Frustration among ten commuting Pauli strings on six qubits

Each site has a spin ½ with Pauli matrices X, Y, Z, and a string is a product of these. Using the relations among its commuting terms, find the lowest eigenvalue E₀ of
  (a) H = −Y₁X₂ − Z₅X₆ + Y₁X₃Z₄ + Z₃X₄Z₅ − Z₃X₄X₆ + Z₁Y₂Y₃Z₄ + Z₁Z₂X₄Z₅ + Y₁X₂Z₅X₆ − Y₁Y₃Y₄Z₅ − Z₃Y₄Y₅Z₆
  (b) H = −X₁Z₂ − 2Z₅X₆ − Z₁X₂X₃ + 2Y₁Y₂X₃ − 2X₃X₄Z₅ − 2X₃X₄X₆ − 2Z₄Y₅Z₆ − 2Z₄X₅Y₆ + X₁Z₂Z₅X₆ − 2X₁Y₃Y₄X₆
  (c) H = −X₁Z₂ − Z₅X₆ − Z₁Y₂Z₃ − X₁Y₃Z₄ + Z₄Y₅Y₆ + Y₁Y₂X₃Z₄ − Z₁X₂X₃Z₄ − Y₁X₂X₄Z₅ − X₁Y₃Y₅Y₆ − Z₂Y₃X₅Z₆
  (d) H = −X₁X₂ − 2X₅Z₆ − Y₁Y₂X₃ + X₁Z₃Z₄ − 2X₂Z₃Z₄ − X₃Y₄Z₆ − Z₄Y₅Y₆ + 2Z₁Y₂Y₃Z₄ + Y₁Y₂Y₄X₅ + 2X₁Y₃X₄Z₆

(a) Give each string the sign that H favours: g₁ = Y₁X₂, g₂ = Z₅X₆, g₃ = −Y₁X₃Z₄, g₄ = −Z₃X₄Z₅, g₅ = Z₃X₄X₆, g₆ = −Z₁Y₂Y₃Z₄, g₇ = −Z₁Z₂X₄Z₅, g₈ = −Y₁X₂Z₅X₆, g₉ = Y₁Y₃Y₄Z₅, g₁₀ = Z₃Y₄Y₅Z₆. With the projectors uₖ = (1 − gₖ)/2,
  H = −10 + 2u₁ + 2u₂ + 2u₃ + 2u₄ + 2u₅ + 2u₆ + 2u₇ + 2u₈ + 2u₉ + 2u₁₀.

Where a product is −1, at least one factor is −1. Among the frustrated products are
  g₂g₄g₅ = (−Z₃X₄X₆)(Z₃X₄X₆) = −1, so u₂ + u₄ + u₅ ≥ 1
  g₁g₆g₇g₉ = (X₁Z₂Y₃Z₄)(−Z₁Z₂X₄Z₅)(Y₁Y₃Y₄Z₅) = (−Y₁Y₃Y₄Z₅)(Y₁Y₃Y₄Z₅) = −1, so u₁ + u₆ + u₇ + u₉ ≥ 1
With weights 2 and 2 they add up to 2u₁ + 2u₂ + 2u₄ + 2u₅ + 2u₆ + 2u₇ + 2u₉ ≥ 4. No coefficient exceeds H's, so E₀ ≥ −10 + 4 = −6.

The strings g₁, g₂, g₃, g₄, g₆ and g₁₀ are independent, so some state has g₁ = g₃ = g₄ = g₆ = g₁₀ = 1, g₂ = −1. In it
  g₅ = −g₂g₄ = 1
  g₇ = −g₁g₃g₄g₆ = −1
  g₈ = −g₁g₂ = 1
  g₉ = g₃g₄ = 1
It pays for g₂ and g₇, and has energy −10 + 2 + 2 = −6. The bounds meet, so E₀ = −6.

(b) Let g₁ = X₁Z₂, g₂ = Z₅X₆, g₃ = Z₁X₂X₃, g₄ = −Y₁Y₂X₃, g₅ = X₃X₄Z₅, g₆ = X₃X₄X₆, g₇ = Z₄Y₅Z₆, g₈ = Z₄X₅Y₆, g₉ = −X₁Z₂Z₅X₆, g₁₀ = X₁Y₃Y₄X₆. Then
  H = −17 + 2u₁ + 4u₂ + 2u₃ + 4u₄ + 4u₅ + 4u₆ + 4u₇ + 4u₈ + 2u₉ + 4u₁₀.

Among the frustrated products are
  g₁g₃g₄ = (Y₁Y₂X₃)(−Y₁Y₂X₃) = −1, so u₁ + u₃ + u₄ ≥ 1
  g₂g₇g₈ = (−Z₄X₅Y₆)(Z₄X₅Y₆) = −1, so u₂ + u₇ + u₈ ≥ 1
With weights 2 and 4 they add up to 2u₁ + 4u₂ + 2u₃ + 2u₄ + 4u₇ + 4u₈ ≥ 6, so E₀ ≥ −17 + 6 = −11.

The strings g₁, g₂, g₃, g₅, g₇ and g₁₀ are independent, so some state has g₁ = −1, g₂ = g₃ = g₅ = g₇ = g₁₀ = 1. In it
  g₄ = −g₁g₃ = 1
  g₆ = g₂g₅ = 1
  g₈ = −g₂g₇ = −1
  g₉ = −g₁g₂ = 1
It pays for g₁ and g₈, and has energy −17 + 2 + 4 = −11. The bounds meet, so E₀ = −11.

(c) Let g₁ = X₁Z₂, g₂ = Z₅X₆, g₃ = Z₁Y₂Z₃, g₄ = X₁Y₃Z₄, g₅ = −Z₄Y₅Y₆, g₆ = −Y₁Y₂X₃Z₄, g₇ = Z₁X₂X₃Z₄, g₈ = Y₁X₂X₄Z₅, g₉ = X₁Y₃Y₅Y₆, g₁₀ = Z₂Y₃X₅Z₆. Then
  H = −10 + 2u₁ + 2u₂ + 2u₃ + 2u₄ + 2u₅ + 2u₆ + 2u₇ + 2u₈ + 2u₉ + 2u₁₀.

Among the frustrated products are
  g₁g₆g₇ = (−Z₁X₂X₃Z₄)(Z₁X₂X₃Z₄) = −1, so u₁ + u₆ + u₇ ≥ 1
  g₄g₅g₉ = (−X₁Y₃Y₅Y₆)(X₁Y₃Y₅Y₆) = −1, so u₄ + u₅ + u₉ ≥ 1
With weights 2 and 2 they add up to 2u₁ + 2u₄ + 2u₅ + 2u₆ + 2u₇ + 2u₉ ≥ 4, so E₀ ≥ −10 + 4 = −6.

The strings g₁, g₂, g₃, g₄, g₅ and g₈ are independent, so some state has g₁ = g₂ = g₃ = g₄ = g₈ = 1, g₅ = −1. In it
  g₆ = −g₃g₄ = −1
  g₇ = g₁g₃g₄ = 1
  g₉ = −g₄g₅ = 1
  g₁₀ = −g₁g₂g₄g₅ = 1
It pays for g₅ and g₆, and has energy −10 + 2 + 2 = −6. The bounds meet, so E₀ = −6.

(d) Let g₁ = X₁X₂, g₂ = X₅Z₆, g₃ = Y₁Y₂X₃, g₄ = −X₁Z₃Z₄, g₅ = X₂Z₃Z₄, g₆ = X₃Y₄Z₆, g₇ = Z₄Y₅Y₆, g₈ = −Z₁Y₂Y₃Z₄, g₉ = −Y₁Y₂Y₄X₅, g₁₀ = −X₁Y₃X₄Z₆. Then
  H = −14 + 2u₁ + 4u₂ + 2u₃ + 2u₄ + 4u₅ + 2u₆ + 2u₇ + 4u₈ + 2u₉ + 4u₁₀.

Among the frustrated products are
  g₃g₄g₈ = (Z₁Y₂Y₃Z₄)(−Z₁Y₂Y₃Z₄) = −1, so u₃ + u₄ + u₈ ≥ 1
  g₁g₅g₆g₁₀ = (X₁Z₃Z₄)(X₃Y₄Z₆)(−X₁Y₃X₄Z₆) = (X₁Y₃X₄Z₆)(−X₁Y₃X₄Z₆) = −1, so u₁ + u₅ + u₆ + u₁₀ ≥ 1
With weights 2 and 2 they add up to 2u₁ + 2u₃ + 2u₄ + 2u₅ + 2u₆ + 2u₈ + 2u₁₀ ≥ 4, so E₀ ≥ −14 + 4 = −10.

The strings g₁, g₂, g₃, g₄, g₆ and g₇ are independent, so some state has g₁ = g₂ = g₃ = g₇ = 1, g₄ = g₆ = −1. In it
  g₅ = −g₁g₄ = 1
  g₈ = −g₃g₄ = 1
  g₉ = −g₂g₃g₆ = 1
  g₁₀ = g₄g₆ = 1
It pays for g₄ and g₆, and has energy −14 + 2 + 2 = −10. The bounds meet, so E₀ = −10.